Conserved strings in an Ising model with transverse fields on some sites on an open chain of six sites

Each site has a spin ½ with Pauli matrices X, Y, Z, and a string is a product of these. Find the lowest eigenvalue E₀, and the next, of
  (a) H = 2Z₁Z₂ + Z₂Z₃ + Z₃Z₄ + Z₄Z₅ + 2Z₅Z₆ − 2X₂ − 2X₆
  (b) H = 4Z₁Z₂ + 4Z₂Z₃ + 4Z₃Z₄ + 4Z₄Z₅ + 4Z₅Z₆ − 2X₂ − 3X₅
  (c) H = −3Z₁Z₂ − 3Z₂Z₃ − 4Z₃Z₄ − 3Z₄Z₅ − 3Z₅Z₆ − 2X₄

Lower bounds are rounded down. Percentages come from the rounded numbers as printed.

(a) A sum Σ aP of mutually anticommuting strings squares to Σ a², so it is at least −√(Σ a²). Splitting the terms into such groups,
  −2X₂ + 2Z₁Z₂ ≥ −√(4 + 4) = −2√2
  −2X₆ + 2Z₅Z₆ ≥ −√(4 + 4) = −2√2
  Z₂Z₃ + Z₃Z₄ + Z₄Z₅ ≥ −3 (term by term)
and E₀ ≥ −3 − 4√2 ≥ −8.6569.

The independent strings q₁ = Z₁Z₃, q₂ = Z₃Z₄ and q₃ = Z₄Z₅ commute with each other and with every term, so each can be set to ±1. Since Z₂Z₃ = q₁·Z₁Z₂, Z₃Z₄ = q₂, Z₄Z₅ = q₃,
  H = q₂ + q₃ + (2 + q₁)Z₁Z₂ − 2X₂ + 2Z₅Z₆ − 2X₆.
Here Z₁Z₂ and X₂ anticommute, and Z₅Z₆ and X₆ anticommute, while the two groups commute. In a sector both groups and their product are traceless, so each gives a square root with either sign.

Each row is a sector. Its lowest level is the constant, if any, minus the length of each vector of coefficients.
q₁ q₂ q₃ | constant | coefficients of Z₁Z₂, X₂ | coefficients of Z₅Z₆, X₆ | lowest level
+ + + | 2 | (3, −2) | (2, −2) | 2 − 2√2 − √13 ≈ −4.434
+ + − | 0 | (3, −2) | (2, −2) | −2√2 − √13 ≈ −6.434
+ − + | 0 | (3, −2) | (2, −2) | −2√2 − √13 ≈ −6.434
+ − − | −2 | (3, −2) | (2, −2) | −2 − 2√2 − √13 ≈ −8.434
− + + | 2 | (1, −2) | (2, −2) | 2 − 2√2 − √5 ≈ −3.064
− + − | 0 | (1, −2) | (2, −2) | −2√2 − √5 ≈ −5.064
− − + | 0 | (1, −2) | (2, −2) | −2√2 − √5 ≈ −5.064
− − − | −2 | (1, −2) | (2, −2) | −2 − 2√2 − √5 ≈ −7.064

Each choice of the q's and of the roots' signs holds two states. So E₀ = −2 − 2√2 − √13 ≈ −8.4340, with two states. The next level is −2 − 2√2 − √5, and the gap is −√5 + √13 ≈ 1.3695. The first bound was 2.6% too low.

(b) Grouping the terms,
  −2X₂ + 4Z₁Z₂ ≥ −√(4 + 16) = −2√5
  −3X₅ + 4Z₄Z₅ ≥ −√(9 + 16) = −5
  4Z₂Z₃ + 4Z₃Z₄ + 4Z₅Z₆ ≥ −12 (term by term)
and E₀ ≥ −17 − 2√5 ≥ −21.4722.

The independent strings q₁ = Z₁Z₃, q₂ = Z₃Z₄ and q₃ = Z₄Z₆ commute with each other and with every term, so each can be set to ±1. Since Z₂Z₃ = q₁·Z₁Z₂, Z₅Z₆ = q₃·Z₄Z₅, Z₃Z₄ = q₂,
  H = 4q₂ + (4 + 4q₁)Z₁Z₂ − 2X₂ + (4 + 4q₃)Z₄Z₅ − 3X₅.
Here Z₁Z₂ and X₂ anticommute, and Z₄Z₅ and X₅ anticommute, while the two groups commute. In a sector both groups and their product are traceless, so each gives a square root with either sign.

q₁ q₂ q₃ | constant | coefficients of Z₁Z₂, X₂ | coefficients of Z₄Z₅, X₅ | lowest level
+ + + | 4 | (8, −2) | (8, −3) | 4 − 2√17 − √73 ≈ −12.790
+ + − | 4 | (8, −2) | (0, −3) | 1 − 2√17 ≈ −7.246
+ − + | −4 | (8, −2) | (8, −3) | −4 − 2√17 − √73 ≈ −20.790
+ − − | −4 | (8, −2) | (0, −3) | −7 − 2√17 ≈ −15.246
− + + | 4 | (0, −2) | (8, −3) | 2 − √73 ≈ −6.544
− + − | 4 | (0, −2) | (0, −3) | −1
− − + | −4 | (0, −2) | (8, −3) | −6 − √73 ≈ −14.544
− − − | −4 | (0, −2) | (0, −3) | −9

Each choice of the q's and of the roots' signs holds two states. So E₀ = −4 − 2√17 − √73 ≈ −20.7902, with two states. The next level is −7 − 2√17, and the gap is −3 + √73 ≈ 5.5440. The first bound was 3.3% too low.

(c) Grouping the terms,
  −2X₄ − 4Z₃Z₄ ≥ −√(4 + 16) = −2√5
  −3Z₁Z₂ − 3Z₂Z₃ − 3Z₄Z₅ − 3Z₅Z₆ ≥ −12 (term by term)
and E₀ ≥ −12 − 2√5 ≥ −16.4722.

The independent strings q₁ = Z₁Z₂, q₂ = Z₂Z₃, q₃ = Z₃Z₅ and q₄ = Z₅Z₆ commute with each other and with every term, so each can be set to ±1. Since Z₄Z₅ = q₃·Z₃Z₄, Z₁Z₂ = q₁, Z₂Z₃ = q₂, Z₅Z₆ = q₄,
  H = −3q₁ − 3q₂ − 3q₄ + (−4 − 3q₃)Z₃Z₄ − 2X₄.
Here Z₃Z₄ and X₄ anticommute. In a sector their sum is traceless, and gives a square root with either sign.

q₁ q₂ q₃ q₄ | constant | coefficients of Z₃Z₄, X₄ | lowest level
+ + + + | −9 | (−7, −2) | −9 − √53 ≈ −16.280
+ + + − | −3 | (−7, −2) | −3 − √53 ≈ −10.280
+ + − + | −9 | (−1, −2) | −9 − √5 ≈ −11.236
+ + − − | −3 | (−1, −2) | −3 − √5 ≈ −5.236
+ − + + | −3 | (−7, −2) | −3 − √53 ≈ −10.280
+ − + − | 3 | (−7, −2) | 3 − √53 ≈ −4.280
+ − − + | −3 | (−1, −2) | −3 − √5 ≈ −5.236
+ − − − | 3 | (−1, −2) | 3 − √5 ≈ 0.764
− + + + | −3 | (−7, −2) | −3 − √53 ≈ −10.280
− + + − | 3 | (−7, −2) | 3 − √53 ≈ −4.280
− + − + | −3 | (−1, −2) | −3 − √5 ≈ −5.236
− + − − | 3 | (−1, −2) | 3 − √5 ≈ 0.764
− − + + | 3 | (−7, −2) | 3 − √53 ≈ −4.280
− − + − | 9 | (−7, −2) | 9 − √53 ≈ 1.720
− − − + | 3 | (−1, −2) | 3 − √5 ≈ 0.764
− − − − | 9 | (−1, −2) | 9 − √5 ≈ 6.764

Each choice of the q's and of the roots' signs holds two states. So E₀ = −9 − √53 ≈ −16.2801, with two states. The next level is −9 − √5, and the gap is −√5 + √53 ≈ 5.0440. The first bound was 1.2% too low.